A two-dimensional negative trion: a lower bound from the local energy, built term by term

Particles 1, 2 and 3 move in the xy plane with masses 1, 1 and 1.25 and charges −1, −1 and 1, and their centre of mass is at rest. The distances of 1 and 2 from 3 are a and b, and from each other u. Throughout, ∇² stands for Σ∇ᵢ²/mᵢ and ∇f·∇g for Σ∇ᵢf·∇ᵢg/mᵢ, summed over the moving particles. E is the ground-state energy. In units with ħ = 1, in which the Coulomb energy of unit charges at unit distance is 1,
  H = −∇²/2 + V, with V = −1/a − 1/b + 1/u.
A large variational calculation gives E ≈ −1.24266 (computed), and the continuum starts at −10/9. The task is to prove a lower bound without a basis set.

The configurations are |a − b| ≤ u ≤ a + b. The cosines of the triangle's angles at 1, 2 and 3 are c₁ = (a² + u² − b²)/(2au), c₂ = (b² + u² − a²)/(2bu) and c = (a² + b² − u²)/(2ab). The lowest state is unique and has no nodes, so it is a function of a, b and u that is symmetric in a and b. With Δ = ∇²,
  |∇a|² = 9/5, |∇b|² = 9/5, |∇u|² = 2, ∇a·∇b = 4c/5, ∇a·∇u = c₁, ∇b·∇u = c₂, Δa = 9/(5a), Δb = 9/(5b), Δu = 2/u.

The local energy of φ = exp(−S) is
  W = Hφ/φ = V + ΔS/2 − |∇S|²/2.
For any state ψ of this form, integration by parts gives ⟨ψ|H − W|ψ⟩ = ∫|∇ψ − ψ∇φ/φ|²/2 ≥ 0, so E ≥ inf W (Barta's inequality). Here S must be finite inside the region. It may have cusps, but no kink across a surface, which would add a delta function to W. W is concave in the coefficients of S, so optimizing them is a convex problem with one constraint for each configuration, and only a few constraints are active. Adding a multiple of f to S changes W at the rate Δf/2 − ∇S·∇f. It can raise the best bound by at most its coefficient times the sum of these rates, weighted by the active constraints' Lagrange multipliers. Limits are for ε → 0⁺. Where W diverges, the constraint is that its leading coefficient is not negative, and the rates are those of that coefficient. The rates use the printed coefficients. Multipliers and optimized values are only computed. The multipliers add up to 1, apart from those where W diverges, and negligible ones are left out. “Proved” means that W ≥ the bound, with its denominators cleared, was verified rigorously for all configurations by Bernstein subdivision. Proved bounds are rounded down, and the gaps and their percentages come from the bounds and E as printed.

Start with S = α(a + b) + βu, for which
  W = (9α − 10)/(10a) + (9α − 10)/(10b) + (β + 1)/u − 9α²/5 − β² − 4α²c/5 − αβc₁ − αβc₂.
With β = 0 and α = 1.12, E ≥ −3.27 is proved, which leaves a gap of 2.0 to the computed E.
At the optimum, the active constraints are:
  (1) a = 1/ε + 2, b = 2, u = 1/ε (particle 1 far away, in line on the same side of 3): W → −2.6α² − β² + 0.45α − 0.5, multiplier 1
  (2) a = 2 + ε, b = ε, u = 2 (particle 2 at 3, in line on the same side of 3): εW → 0.9α − 1, multiplier 5.9
Constraint (1) lies on a = 1/ε + b, u = 1/ε, where
  W → (9α − 10)/(10b) − 13α²/5 − β².

Each new term comes from a scan of simple ones, with constants sized from the variational wave function. Every candidate in turn is added, with all the coefficients roughly optimized, and one is picked by how much of the gap it closes, with a penalty for a long Δf. The other candidates shown are sampled afterwards, favouring those that gain, but leaving out any that beat it or nearly tie. Pairs of the candidates shown are tried too, though some may be skipped. A pair is kept only if it looks clearly better than those tried that include the term picked and have no tiny coefficient. The search also tries dropping a term that it added earlier, or changing any constant in it. These tries are reported only when they are adopted.

Round 1. About 110 candidates are tried for a term γf, including these:
  f = ab/(a + b), Δf = (9a⁴ − a³b − ab³ − 8abu² + 9b⁴)/(5ab(a + b)³).
  f = b²/(5 + a + u)² + a²/(5 + b + u)².
  f = au/(a + u) + bu/(b + u).
  f = a²/(2 + a + b + u) + b²/(2 + a + b + u).
  f = u²/(a + b), Δf = 8/(a + b) − 9u²/(5a(a + b)²) − 9u²/(5b(a + b)²) − 4u(c₁ + c₂)/(a + b)² + 4u²(9 + 4c)/(5(a + b)³).
  f = b²/(10 + a + u)² + a²/(10 + b + u)².
The rates are left out, because not all their weighted sums are reliable.
With all the coefficients optimized again:
  f | best γ | bound
  ab/(a + b) | 0.37 | −2.38
  b²/(5 + a + u)² + a²/(5 + b + u)² | no gain (meaning under about 1% of what is left to gain)
  au/(a + u) + bu/(b + u) | 0.41 | −2.55
  a²/(2 + a + b + u) + b²/(2 + a + b + u) | −1.1 | −1.92
  u²/(a + b) | no gain
  b²/(10 + a + u)² + a²/(10 + b + u)² | no gain
Keep a²/(2 + a + b + u) + b²/(2 + a + b + u), so that S = α(a + b) + βu + γ(a²/(2 + a + b + u) + b²/(2 + a + b + u)).
With γ = −1.1, β = −0.05 and α = 1.112, E ≥ −1.93 is proved, which leaves a gap of 0.69.
At the optimum, the active constraints are:
  (1) a = 1/ε² + 1/ε, b = 1/ε, u = 1/ε² (both far away, in line on the same side of 3): W → −2.6α² − 1.3αγ − β² − 0.5βγ − 0.225γ², multiplier 0.54
  (2) a = 1/ε² + 0.5/ε, b = 0.5/ε, u = 1/ε² + 1/ε (both far away, in line on opposite sides of 3): W → −α² − 2αβ − β² − 0.65γ², multiplier 0.31
  (3) a = 0.74, b = 0.1, u = 0.64 (in line on the same side of 3): multiplier 0.15
  (4) a = ε + ε², b = ε², u = ε (both at 3, in line on the same side of 3): ε²W → 0.9α − 1, multiplier 2.4

Round 2. About 110 candidates are tried for a term δf, including these:
  f = 1/(20 + a + b + u), Δf = −9/(5a(20 + a + b + u)²) − 9/(5b(20 + a + b + u)²) − 2/(u(20 + a + b + u)²) + 4(14 + 4c + 5c₁ + 5c₂)/(5(20 + a + b + u)³).
  f = ln(10 + u), Δf = 2/(u(10 + u)) − 2/(10 + u)².
  f = ln(3 + u²), Δf = 24/(3 + u²)².
  f = au/(1 + a + u) + bu/(1 + b + u).
  f = a²/(20 + a + b + u) + b²/(20 + a + b + u).
With all the coefficients optimized again:
  f | rates at (1), (2), (3), (4) | weighted sum | best δ | bound
  1/(20 + a + b + u) | 0, 0, −0.016, −0.0023 | −0.0079 | −43 | −1.73
  ln(10 + u) | 0, 0, 0.18, 0 | 0.027 | 4.1 | −1.89
  ln(3 + u²) | 0, 0, 1.2, 0 | 0.18 | 0.56 | −1.89
  au/(1 + a + u) + bu/(1 + b + u) | −2.8, −2.9, 1.8, 0 | −2.1 | −0.57 | −1.56
  a²/(20 + a + b + u) + b²/(20 + a + b + u) | −0.926, 1.43, 0.144, 0 | −0.035 | no gain
Keep au/(1 + a + u) + bu/(1 + b + u), so that S = α(a + b) + βu + γ(a²/(2 + a + b + u) + b²/(2 + a + b + u)) + δ(au/(1 + a + u) + bu/(1 + b + u)).
With δ = −0.6, γ = −1.3, β = 0.17 and α = 1.39, E ≥ −1.57 is proved, which leaves a gap of 0.33.
At the optimum, the active constraints are:
  (1) a = 1.22, b = 0.28, u = 1.2 (79° apart as seen from 3): multiplier 0.91
  (2) a = 1/ε² + 1/ε, b = 1/ε², u = 1/ε (both far away, in line on the same side of 3): W → −2.6α² − 2.6αγ − β² + βγ − 4βδ − 0.9γ² + 2γδ − 4δ², multiplier 0.09
  (3) a = 1/ε + ε, b = ε, u = 1/ε (particle 2 at 3, particle 1 far away, in line on the same side of 3): εW → 0.9α − 0.225γ + 0.9δ − 1, multiplier 0.02

Round 3. About 110 candidates are tried for a term ηf, including these:
  f = u²/(1 + u), Δf = 8/(1 + u) − 10u/(1 + u)² + 4u²/(1 + u)³.
  f = ln(10 + a² + u²) + ln(10 + b² + u²), Δf = 76/(5(10 + a² + u²)) − 36a²/(5(10 + a² + u²)²) − 8u²/(10 + a² + u²)² − 8auc₁/(10 + a² + u²)² + 76/(5(10 + b² + u²)) − 36b²/(5(10 + b² + u²)²) − 8u²/(10 + b² + u²)² − 8buc₂/(10 + b² + u²)².
  f = ln(5 + a + b + u), Δf = 9/(5a(5 + a + b + u)) + 9/(5b(5 + a + b + u)) + 2/(u(5 + a + b + u)) − 2(14 + 4c + 5c₁ + 5c₂)/(5(5 + a + b + u)²).
  f = ln(2 + a + b + u), Δf = 9/(5a(2 + a + b + u)) + 9/(5b(2 + a + b + u)) + 2/(u(2 + a + b + u)) − 2(14 + 4c + 5c₁ + 5c₂)/(5(2 + a + b + u)²).
  f = ln(20 + a² + b²), Δf = 4(360 + 5a² + 5b² + 4u²)/(5(20 + a² + b²)²).
With all the coefficients optimized again:
  f | rates at (1), (2), (3) | weighted sum | best η | bound
  u²/(1 + u) | 0.15, 0.76, 0 | 0.20 | 0.38 | −1.52
  ln(10 + a² + u²) + ln(10 + b² + u²) | 0.38, 0, 0 | 0.35 | 0.56 | −1.44
  ln(5 + a + b + u) | −0.012, 0, 0 | −0.011 | no gain
  ln(2 + a + b + u) | −0.089, 0, 0 | −0.081 | −0.064 | −1.56
  ln(20 + a² + b²) | 0.10, 0, 0 | 0.091 | 0.86 | −1.51
Keep ln(10 + a² + u²) + ln(10 + b² + u²), so that S = α(a + b) + βu + γ(a²/(2 + a + b + u) + b²/(2 + a + b + u)) + δ(au/(1 + a + u) + bu/(1 + b + u)) + η(ln(10 + a² + u²) + ln(10 + b² + u²)).
With η = 0.57, δ = −0.64, γ = −1.6, β = −0.17 and α = 1.42, E ≥ −1.444 is proved, which leaves a gap of 0.20.
At the optimum, the active constraints are:
  (1) a = 2.84, b = 0.35, u = 2.94 (103° apart as seen from 3): multiplier 0.665
  (2) a = 0.96, b = 0.25, u = 0.76 (32° apart as seen from 3): multiplier 0.28
  (3) a = 1/ε² + 1/ε, b = 1/ε², u = 1/ε (both far away, in line on the same side of 3): W → −2.6α² − 2.6αγ − β² + βγ − 4βδ − 0.9γ² + 2γδ − 4δ², multiplier 0.05
  (4) a = 7, b = 5, u = 2 (in line on the same side of 3): multiplier 0.005

Round 4. Try other constants in the term au/(1 + a + u) + bu/(1 + b + u), written as au/(k + a + u) + bu/(k + b + u):
  k = 0.2: −1.605
  k = 0.5: −1.401
  k = 3: −1.525
  k = 5: −1.558
Keep k = 0.5, so that S = α(a + b) + βu + γ(a²/(2 + a + b + u) + b²/(2 + a + b + u)) + δ(au/(0.5 + a + u) + bu/(0.5 + b + u)) + η(ln(10 + a² + u²) + ln(10 + b² + u²)).
With η = 0.5, δ = −0.62, γ = −1.63, β = −0.17 and α = 1.433, E ≥ −1.406 is proved, which leaves a gap of 0.16.
At the optimum, the active constraints are:
  (1) a = 2.8, b = 0.34, u = 2.87 (98° apart as seen from 3): multiplier 0.32
  (2) a = 1/ε² + 0.5/ε, b = 0.5/ε, u = 1/ε² + 1/ε (both far away, in line on opposite sides of 3): W → −α² − 2αβ − 7αδ/4 − β² − 7βδ/4 − 13γ²/20 + 39γδ/40 − 181δ²/160, multiplier 0.25
  (3) a = 1.2, b = 0.12, u = 1.08 (in line on the same side of 3): multiplier 0.25
  (4) a = 6.2, b = 4.2, u = 2 (in line on the same side of 3): multiplier 0.18

Round 5. About 90 candidates are tried for a term ζf, including these:
  f = (b − u)²/(5 + a) + (a − u)²/(5 + b).
  f = ln(3 + a² + b²), Δf = 4(54 + 5a² + 5b² + 4u²)/(5(3 + a² + b²)²).
  f = (b − u)²/(2 + a) + (a − u)²/(2 + b).
  f = ln(5 + (a − b)²), Δf = 18(a − b)/(5a(5 + (a − b)²)) − 18(a − b)/(5b(5 + (a − b)²)) + 4(9 − 4c)/(5(5 + (a − b)²)) + 8(4c − 9)(a − b)²/(5(5 + (a − b)²)²).
With all the coefficients optimized again:
  f | rates at (1), (2), (3), (4) | weighted sum | best ζ | bound
  (b − u)²/(5 + a) + (a − u)²/(5 + b) | −0.15, −1.4, 0.097, −2.9 | −0.90 | −0.016 | −1.389
  ln(3 + a² + b²) | −0.11, 0, 0.13, −0.63 | −0.12 | −0.052 | −1.397
  (b − u)²/(2 + a) + (a − u)²/(2 + b) | −0.0094, −1.4, 0.30, −3.9 | −0.98 | −0.020 | −1.389
  ln(5 + (a − b)²) | −0.57, 0, −2.0, 0.40 | −0.61 | −0.17 | −1.358
Keep ln(5 + (a − b)²), so that S = α(a + b) + βu + γ(a²/(2 + a + b + u) + b²/(2 + a + b + u)) + δ(au/(0.5 + a + u) + bu/(0.5 + b + u)) + η(ln(10 + a² + u²) + ln(10 + b² + u²)) + ζ ln(5 + (a − b)²).
With ζ = −0.17, η = 0.5, δ = −0.54, γ = −1.43, β = −0.14 and α = 1.33, E ≥ −1.361 is proved, which leaves a gap of 0.12.

So far, S = 1.33(a + b) − 0.14u − 1.43(a²/(2 + a + b + u) + b²/(2 + a + b + u)) − 0.54(au/(0.5 + a + u) + bu/(0.5 + b + u)) + 0.5(ln(10 + a² + u²) + ln(10 + b² + u²)) − 0.17 ln(5 + (a − b)²)
gives E ≥ −1.361. The gap is 5.8% of the first one, and 90% of the binding energy. Optimized, all the terms give −1.358, and leaving out one that was added earlier would give:
  without a²/(2 + a + b + u) + b²/(2 + a + b + u): −3.21
  without au/(0.5 + a + u) + bu/(0.5 + b + u): −1.89
  without ln(10 + a² + u²) + ln(10 + b² + u²): −1.50

The search went further. Those steps are left out, as each gained little or was not proved, but they did lead to a better bound. The best one proved is E ≥ −1.338, which leaves a gap of 0.095, and comes from
  S = 1.296(a + b) − 0.47u − 1.31(a²/(2 + a + b + u) + b²/(2 + a + b + u)) − 0.51(au/(0.5 + a + u) + bu/(0.5 + b + u)) + 0.39(ln(10 + a² + u²) + ln(10 + b² + u²)) − 0.2 ln(5 + (a − b)²) + 0.4u²/(1 + u) − 0.05(a − b)²/(1 + u)².